Choosing moments to bound the energy of a C₁₂H₁₂ hydrocarbon with one octagon in the Hubbard model

The molecule is C₁₂H₁₂, with the SMILES C=CC1=CC(=C)C=CC=CC1=C. Its 12 carbons, numbered in that order, have one π orbital each, and the 12 bonds are 1–2–3–4–5–6, 7–8–9–10–11–12, 3–11 and 5–7. The Hamiltonian is H = −Σ tᵢⱼhᵢⱼ + U Σ nᵢ↑nᵢ↓, where hᵢⱼ = Σσ (c†ᵢσ cⱼσ + h.c.) hops along a bond. The hopping tᵢⱼ is 0.9 on 2–3, 3–11, 4–5, 5–7, 8–9 and 10–11, and 1.1 on the other bonds, with U = 2.

E₀ is the lowest energy of this finite lattice model with 12 π electrons. Which of 10 families of constraints raise a lower bound on it most cheaply?

Bounds are rounded outwards (lower ones down, upper ones up). Unless stated otherwise, gaps and percentages come from the printed numbers.

The Hückel levels are ±2.190, ±1.722, ±1.607, ±1.119, ±0.528 and ±0.495, so 12 free electrons close a shell below a gap of 0.990, at a total of −15.32. With the interaction, the best determinant found, which breaks spin symmetry with |n↑ − n↓| up to 0.43, gives E₀ ≤ −9.3554, and a Lanczos vector of spin 0 over 853,776 determinants gives E₀ ≤ −10.3307. Their difference, 0.9753, serves as the correlation energy.

A ground state makes the matrix ⟨A†B⟩ positive semidefinite for A, B in any list of operators, and has ⟨A†(Σnᵢ − 12)⟩ = 0, so the least ⟨H⟩ under these conditions is a lower bound. The first list has 1, cᵢσ, nᵢ, nᵢ↑nᵢ↓, cᵢ↑cᵢ↓, the spins Sᵢ and their adjoints. Averaging over spin rotations and particle–hole conjugation leaves 312 unknown moments, and the bound is −15.3215, which up to rounding is no better than dropping the interaction. No state has the optimal moments found. They make atom 5 empty, single and double with probabilities p₀ = 0.000, p₁ = 1.000 and p₂ = 0.000, for which Cauchy–Schwarz limits √(⟨h₄₅⟩² + ⟨h₅₆⟩² + ⟨h₅₇⟩²) to √(8p₁)(√p₀ + √p₂) = 0.00, yet they have √(0.761² + 1.688² + 0.738²) = 1.99.

At atom 3 the equations of motion are
  [c₃↑, H] = −0.9c₂↑ − 1.1c₄↑ − 0.9c₁₁↑ + 2n₃↓c₃↑,
  [n₃↓c₃↑, H] = 2n₃↓c₃↑ − 0.9(n₃↓c₂↑ − S⁻₃c₂↓ + c†₂↓c₃↑c₃↓) − 1.1(n₃↓c₄↑ − S⁻₃c₄↓ + c†₄↓c₃↑c₃↓) − 0.9(n₃↓c₁₁↑ − S⁻₃c₁₁↓ + c†₁₁↓c₃↑c₃↓).
They suggest some of these 10 candidates, each taken together with adjoints, spin-rotated images and i ↔ j:
- Hubbard operators: nᵢ↓cᵢ↑ on the 12 atoms
- bond hops: c†ᵢσ cⱼσ′ on the 12 bonds
- bond pairs: cᵢσ cⱼσ′ on the 12 bonds
- spin-dressed electrons: Sᶻᵢcⱼ↑ + S⁻ᵢcⱼ↓ on the 12 bonds
- charge-dressed electrons: nᵢcⱼ↑ on the 12 bonds
- spin-3/2 operators: S⁺ᵢcⱼ↓ on the 12 bonds
- assisted hops: Σσ (nᵢ,−σ − ½)c†ᵢσ cⱼσ on the 12 bonds
- distant spin dressings: Sᶻᵢcₖ↑ + S⁻ᵢcₖ↓ on the 15 pairs i, k two bonds apart
- distant pair dressings: c†ₖ↓cᵢ↑cᵢ↓ on the 15 pairs i, k two bonds apart
- three-site density matrices: ρ ⪰ 0 on the 15 connected triples

Each round tries every candidate left. The table gives the share of the remaining gap that it closes, and in brackets the moments that it adds. Of those that close at least 2% and a third of the round's largest share, the best per added moment is kept. A row ends when its family is kept, and too large means over 3500 moments. We stop after six rounds. Figures for sets whose bounds aren't printed use unrounded values.

candidate | round 1 | round 2 | round 3 | round 4 | round 5 | round 6
Hubbard operators | 91% (96)
bond hops | 84% (369) | 0.2% (369) | 16% (354) | 0% (354) | 4% (324) | 4% (309)
bond pairs | 49% (132) | 0% (132) | 0% (117) | 0% (117) | 0% (117) | 0% (102)
spin-dressed electrons | 0% (249) | 59% (357)
charge-dressed electrons | 64% (249) | 23% (357) | 15% (561) | 9% (561) | 11% (793)
spin-3/2 operators | 0% (159) | 0% (147) | 21% (102)
assisted hops | 49% (750) | 0% (738) | 0% (738) | 0% (738) | 0% (738) | 0% (663)
distant spin dressings | 0% (347) | 39% (497) | 52% (797) | 40% (763)
distant pair dressings | 0% (374) | 7% (524) | 7% (820) | 6% (820) | 4% (1268) | too large
three-site density matrices | 73% (552) | 15% (510) | 28% (435) | 10% (435) | 4% (405) | 13% (330)

round | added | moments | largest block | seconds for the kept set | E₀ ≥ | gap/correlation energy
1 | Hubbard operators | 408 | 24 | 0.1 | −10.7573 | 44%
2 | spin-dressed electrons | 765 | 48 | 0.4 | −10.5056 | 18%
3 | spin-3/2 operators | 867 | 48 | 0.5 | −10.4697 | 14%
4 | distant spin dressings | 1630 | 78 | 2.9 | −10.4143 | 8.6%
5 | charge-dressed electrons | 2423 | 102 | 8.4 | −10.4053 | 7.6%
6 | three-site density matrices | 2753 | 102 | 13 | −10.3955 | 6.6%

The spin-dressed electrons work together with the Hubbard operators: they raise the bound by under 0.001 in round 1, but by 0.2517 in round 2. Once the Hubbard operators are in, the gain from bond hops falls from 4.214 to under 0.001. Leaving one family out of the final set multiplies its gap by 2.9 (Hubbard operators), 2.2 (spin-dressed electrons), 1.00 (spin-3/2 operators), 1.53 (distant spin dressings), 1.24 (charge-dressed electrons) and 1.15 (three-site density matrices).

Here are some uncertified moments of the optima found, beside the trial state's. Spin correlations are left out where the energy needn't fix them yet.

moment | round 1 | round 2 | round 6 | trial state
⟨n₁↑n₁↓⟩ | 0.129 | 0.141 | 0.148 | 0.151
⟨n₂↑n₂↓⟩ | 0.157 | 0.163 | 0.164 | 0.166
⟨n₃↑n₃↓⟩ | 0.153 | 0.169 | 0.177 | 0.181
⟨n₄↑n₄↓⟩ | 0.133 | 0.153 | 0.163 | 0.169
⟨n₅↑n₅↓⟩ | 0.166 | 0.178 | 0.179 | 0.181
⟨h₁₂⟩ | 1.645 | 1.678 | 1.696 | 1.712
⟨h₂₃⟩ | 0.797 | 0.739 | 0.707 | 0.684
⟨h₃₄⟩ | 1.381 | 1.454 | 1.500 | 1.531
⟨h₃,₁₁⟩ | 0.711 | 0.679 | 0.666 | 0.637
⟨h₄₅⟩ | 0.808 | 0.766 | 0.731 | 0.699
⟨S₁·S₂⟩ | – | −0.458 | −0.457 | −0.462
⟨S₂·S₃⟩ | – | −0.128 | −0.084 | −0.073
⟨S₃·S₄⟩ | – | −0.364 | −0.355 | −0.358
⟨S₃·S₁₁⟩ | – | −0.115 | −0.070 | −0.060

The mean occupations per one-electron orbital, each rounded on its own, are:

level | round 1 | round 2 | round 6 | trial state
−2.190 | 1.975 | 1.960 | 1.956 | 1.958
−1.722 | 1.960 | 1.953 | 1.950 | 1.946
−1.607 | 1.955 | 1.948 | 1.946 | 1.943
−1.119 | 1.913 | 1.923 | 1.922 | 1.920
−0.528 | 1.726 | 1.819 | 1.854 | 1.879
−0.495 | 1.704 | 1.809 | 1.847 | 1.875
0.495 | 0.296 | 0.191 | 0.153 | 0.125
0.528 | 0.274 | 0.181 | 0.146 | 0.121
1.119 | 0.087 | 0.077 | 0.078 | 0.080
1.607 | 0.045 | 0.052 | 0.054 | 0.057
1.722 | 0.040 | 0.047 | 0.050 | 0.054
2.190 | 0.025 | 0.040 | 0.044 | 0.042

With the multipliers checked in interval arithmetic, the families kept give −10.3955 ≤ E₀ ≤ −10.3307. For other values of U, here is the bracket with the first list and Hubbard operators, and the share of it that one more family closes.

U | 1 | 4 | 8 | 16
E₀ ≤ | −12.575 | −7.178 | −4.153 | −2.173
E₀ ≥ | −12.712 | −8.078 | −5.183 | −2.890
bond hops | 0% | 2% | 2% | 1%
bond pairs | 0% | 0% | 0% | 0%
spin-dressed electrons | 58% | 59% | 61% | 64%
charge-dressed electrons | 27% | 21% | 22% | 18%
spin-3/2 operators | 0% | 0% | 0% | 0%
assisted hops | 0% | 0% | 0% | 0%
distant spin dressings | 41% | 33% | 23% | 12%
distant pair dressings | 11% | 3% | 1% | 0.1%
three-site density matrices | 10% | 25% | 39% | 48%